Bottom of the lowest band, from local energies, in a tetragonal lattice with space group P4₁

A particle in the infinite continuum has H = −∇² + V, where

V = −0.8 C₁ − 0.6 C₂
C₁ = sin x sin z − sin y cos z
C₂ = sin(x + y) cos z − sin(x − y) sin z

The coordinates are the phases bᵢ·r of the cell's reciprocal basis, so ∇² = ∂x² + ∂y² + 0.75∂z², with energies in units of ħ²b₁²/2m. Reciprocal vectors G = (h, j, l) have integer entries, and |G|² = h² + j² + 0.75l². Bound the least energy E₀, which is measured from V's mean.

Bounds are rounded outwards (lower ones down, upper ones up). Percentages come from the printed numbers.

Term by term V ≥ −(0.8×2 + 0.6×2) = −2.8, and subdividing the cell proves V ≥ v = −1.62. To improve on E₀ ≥ −1.62, write H = (∇ + ∇S)†·(∇ + ∇S) + ε, with S real and periodic. Here ε = V + ∇²S − |∇S|² is the local energy of exp(−S). The first term is nonnegative and annihilates exp(−S), so min ε ≤ E₀ ≤ max ε (Barta).

Build S from C₁ and C₂. Each symmetrized wave C below has −∇²C = tC, so its coefficient in ∇Cᵢ·∇Cⱼ is that in CᵢCⱼ times (tᵢ + tⱼ − t)/2.

wave | t | size at most
C₁ | 1.75 | 2
C₂ | 2.75 | 2
C₃ = cos x + cos y | 1 | 2
C₄ = cos 2x + cos 2y | 4 | 2
C₅ = cos x cos 2z − cos y cos 2z | 4 | 2
C₆ = cos x sin 2z − cos y sin 2z | 4 | 2
C₇ = cos(2x − y) + cos(x + 2y) | 5 | 2
C₈ = sin x sin y sin 2z | 5 | 1
C₉ = cos 2x cos 2z − cos 2y cos 2z | 7 | 2
C₁₀ = cos 2x sin 2z − cos 2y sin 2z | 7 | 2
C₁₁ = cos 2x cos 2y | 8 | 1
C₁₂ = cos(2x + y) sin 2z − cos(x − 2y) sin 2z | 8 | 2
C₁₃ = cos(2x − y) cos 2z − cos(x + 2y) cos 2z | 8 | 2
C₁₄ = sin 2x sin 2y cos 2z | 11 | 1

C₁² = 1/2 − (1/4) C₄ − C₈ + (1/4) C₉, so |∇C₁|² = 7/8 + (1/16) C₄ + (3/4) C₈ − (7/16) C₉
C₁C₂ = −(1/4) C₃ − (1/4) C₅ − (1/4) C₆ + (1/4) C₇ − (1/4) C₁₂ − (1/4) C₁₃, so ∇C₁·∇C₂ = −(7/16) C₃ − (1/16) C₅ − (1/16) C₆ − (1/16) C₇ + (7/16) C₁₂ + (7/16) C₁₃
C₂² = 1/2 + (1/2) C₁₀ − (1/2) C₁₁ + (1/2) C₁₄, so |∇C₂|² = 11/8 − (3/8) C₁₀ + (5/8) C₁₁ − (11/8) C₁₄

For S = s₁C₁ + s₂C₂, ε has mean −0.875 s₁² − 1.375 s₂², and its terms include C₁ times −0.8 − 1.75 s₁ and C₂ times −0.6 − 2.75 s₂.

The coefficients −16/35 and −12/55 would make ∇²S cancel V. Tuned for a term-by-term estimate, S = −0.42 C₁ − 0.21 C₂ gives
ε = −0.2149875 − 0.065 C₁ − 0.0225 C₂ + 0.077175 C₃ − 0.011025 C₄ + 0.011025 C₅ + 0.011025 C₆ + 0.011025 C₇ − 0.1323 C₈ + 0.077175 C₉ + 0.0165375 C₁₀ − 0.0275625 C₁₁ − 0.077175 C₁₂ − 0.077175 C₁₃ + 0.0606375 C₁₄.
The waves add up to at most 1.1342 in size, so E₀ ≥ −1.350.

Tuned for the true minimum, S = −0.33 C₁ − 0.17 C₂ gives
ε = −0.135025 − 0.2225 C₁ − 0.1325 C₂ + 0.0490875 C₃ − 0.00680625 C₄ + 0.0070125 C₅ + 0.0070125 C₆ + 0.0070125 C₇ − 0.081675 C₈ + 0.04764375 C₉ + 0.0108375 C₁₀ − 0.0180625 C₁₁ − 0.0490875 C₁₂ − 0.0490875 C₁₃ + 0.0397375 C₁₄.
At (π, π/2, 3π/2), ε ≈ −0.429, and subdivision proves −0.483 ≤ ε ≤ 0.41 everywhere.

Since min ε is concave in S, it can be maximized numerically, and then proved by subdivision. The listed waves join S in order of their terms' sizes in the last ε above. The shortfall is measured from the upper end of −0.2419 ≤ E₀ ≤ −0.2418, which Ritz's method and a Schur complement give in 501 fully symmetric functions (the ground state is positive, so it has that symmetry).

waves in S | rounded coefficients of C₁, C₂ | E₀ ≥ | relative shortfall | time
C₁ and C₂ | −0.34, −0.17 | −0.481 | 99% | 42 ms
+ C₃, C₁₂ | −0.35, −0.18 | −0.417 | 72% | 0.1 s
+ C₈, C₉, C₁₃ | −0.41, −0.19 | −0.345 | 43% | 0.3 s
+ C₄, C₅, C₆, C₇, C₁₀, C₁₁, C₁₄ | −0.41, −0.21 | −0.301 | 24% | 2.6 s
+ 14 more from the previous row's ε | −0.43, −0.20 | −0.277 | 15% | 0.7 s

Add one wave to C₁ and C₂ and optimize again, for six of the twelve others. C₃ with a rounded coefficient of 0.046 gives E₀ ≥ −0.448 (removing 14% of the shortfall), C₉ with 0.0040 gives −0.474 (2.9%), C₁₃ with −0.0052 gives −0.438 (18%) and C₁₄ with 0.0068 gives −0.446 (15%). C₈ and C₁₂ each remove little or nothing.

Second-order perturbation theory gives −0.8²×(1/2)/1.75 − 0.6²×(1/2)/2.75 ≈ −0.248312, which is provably too low, by about 2.7% of |E₀|.